Is there a gap in a four-state chain with the moves 01 ↔ 23 and 03 ↔ 11 ↔ 30?

Each site of an infinite chain has the states |0⟩, |1⟩, |2⟩, |3⟩, and H = Σhᵢ, where hᵢ acts on 2 consecutive sites as P₁ + P₂ + P₃, with orthogonal projectors on
P₁: |01⟩ − 2|23⟩
P₂: 3|03⟩ − 2|11⟩ + |30⟩
P₃: the span of |12⟩, |22⟩
Bound Δ, the infimum of the positive spectrum over all finite defects and domain walls between zero-energy states.

All bounds are rounded outwards (lower ones down, upper ones up). The percentage width comes from the printed bounds, as does the percentage after “at least”, which is rounded down.

The moves conserve the count N(1) − N(2) + 2N(3). Up to period 3, the repeating patterns on which no term acts are 0, 3, 02, 13, 002, 021, 132 and 133.

Upper bounds. H maps a finite defect in such patterns only to other shapes and positions of it, and any positive level among these is at least Δ. A search of hundreds of defects for low levels gave these examples:
- …000 12 000… and …000 232 000… form a closed class, which stays in place. On it 5H = [[6,−2], [−2,4]]. Here the lowest level is (5 − √5)/5 ≤ 0.5528.
- …000 22 333… and …000 201 333… form a closed class, which stays in place. On it 5H = [[9,−2], [−2,1]]. Here the lowest level is (5 − 2√5)/5 ≤ 0.1056.
- …000 10002 000… belongs to a closed class of 10 shapes, which stays in place. Here there are 2 zero modes, and the next level is at most 0.06936.
- …000 13 000… reaches more than 1000 shapes. Keeping 3, 10, 40, 200, 1000 of them, always adding the narrowest neighbour (widths up to 3, 4, 5, 8, 13), and minimizing ⟨H²⟩/⟨H⟩, which ignores zero modes, gives Δ ≤ 0.970, 0.563, 0.0941, 0.0500, 0.0498.

On 3 sites, h₁+h₂ splits the strings on which it acts into connected classes. Those with the lowest nonzero levels are:
003 011 030 110 231 300: [[45,−30,15,0,0,0], [−30,34,−10,0,−28,0], [15,−10,50,−30,0,15], [0,0,−30,20,0,−10], [0,−28,0,0,56,0], [0,0,15,−10,0,5]]/70, characteristic polynomial x³(x − 1)(980x² − 1960x + 879), eigenvalues 0 (×3), (70 − √505)/70, 1, (70 + √505)/70
010 203 211 230: [[14,0,0,−28], [0,45,−30,15], [0,−30,20,−10], [−28,15,−10,61]]/70, characteristic polynomial x²(35x² − 70x + 33), eigenvalues 0 (×2), (35 − √70)/35, (35 + √70)/35
012 232: [[6,−2], [−2,4]]/5, characteristic polynomial 5x² − 10x + 4, eigenvalues (5 − √5)/5, (5 + √5)/5
031 103 111 130 301 323: [[45,0,−30,0,15,0], [0,45,−30,15,0,0], [−30,−30,40,−10,−10,0], [0,15,−10,5,0,0], [15,0,−10,0,19,−28], [0,0,0,0,−28,56]]/70, characteristic polynomial x³(x − 1)(490x² − 980x + 443), eigenvalues 0 (×3), (70 − √470)/70, 1, (70 + √470)/70
032 112 302: [[9,−6,3], [−6,18,−2], [3,−2,1]]/14, characteristic polynomial x(7x² − 14x + 5), eigenvalues 0, (7 − √14)/7, (7 + √14)/7
101 123 (and 1 more with this spectrum): [[1,−2], [−2,9]]/5, characteristic polynomial 5x² − 10x + 1, eigenvalues (5 − 2√5)/5, (5 + 2√5)/5

Lower bounds. Let εₘ be the least nonzero level of m consecutive terms with open ends. Terms more than 1 apart commute, so their products are ≥ 0, and ‖h‖ ≤ 1. Squaring the block and adding its translates, as Knabe did, then gives Δ ≥ (mεₘ − 1)/(m − 1), which no length below makes positive. More flexibly, a semidefinite program makes Σᵢⱼhᵢhⱼ/(m − |i − j|) − γΣhᵢ/m + Y⊗1 − 1⊗Y ≥ 0 on the block, where Y acts on the excited states of m − 1 terms, within each class of strings that they connect. Over all translates Y cancels and only distant products are missing, so H² ≥ γH and Δ ≥ γ.
m | largest matrix | εₘ ≥ | in the class of | unknowns in Y | γ | seconds
2 | 6 | 0.1055 | 101 | 4 | fails (≈ −0.34) | 0.02
3 | 18 | 0.0722 | 0310 | 42 | fails (≈ −0.013) | 0.07
4 | 46 | 0.0541 | 00033 | 395 | 0.0353 | 0.9
5 | 132 | 0.0511 | 003100 | 3904 | 0.0400 | 17

What mattered at m = 4. Each version of that inequality is limited by a worst block state (uncertified), whose products at distance 0, 1, … add up to about the best γ, in units of its energy. With Y = 0 it has 46, 50, 4, <1% of its energy on successive terms, whereas Y forces equal shares.
version | % of its energy in the leading parts of h | products by distance | γ
Y = 0 | P₁: 49, P₃: 46, P₂: 5 | 1.000, −1.240, ≈0, ≈0 | none
no products beyond distance 1 | P₃: 46, P₁: 36, P₂: 18 | 1.000, −1.089 | none
full | P₃: 47, P₁: 40, P₂: 13 | 1.0000, −1.0197, 0.0538, 0.0012 | 0.0353

So 0.0400 ≤ Δ ≤ 0.0498, a width of 20% of the upper bound. The level ε₅ exceeds Δ by at least 2.6%.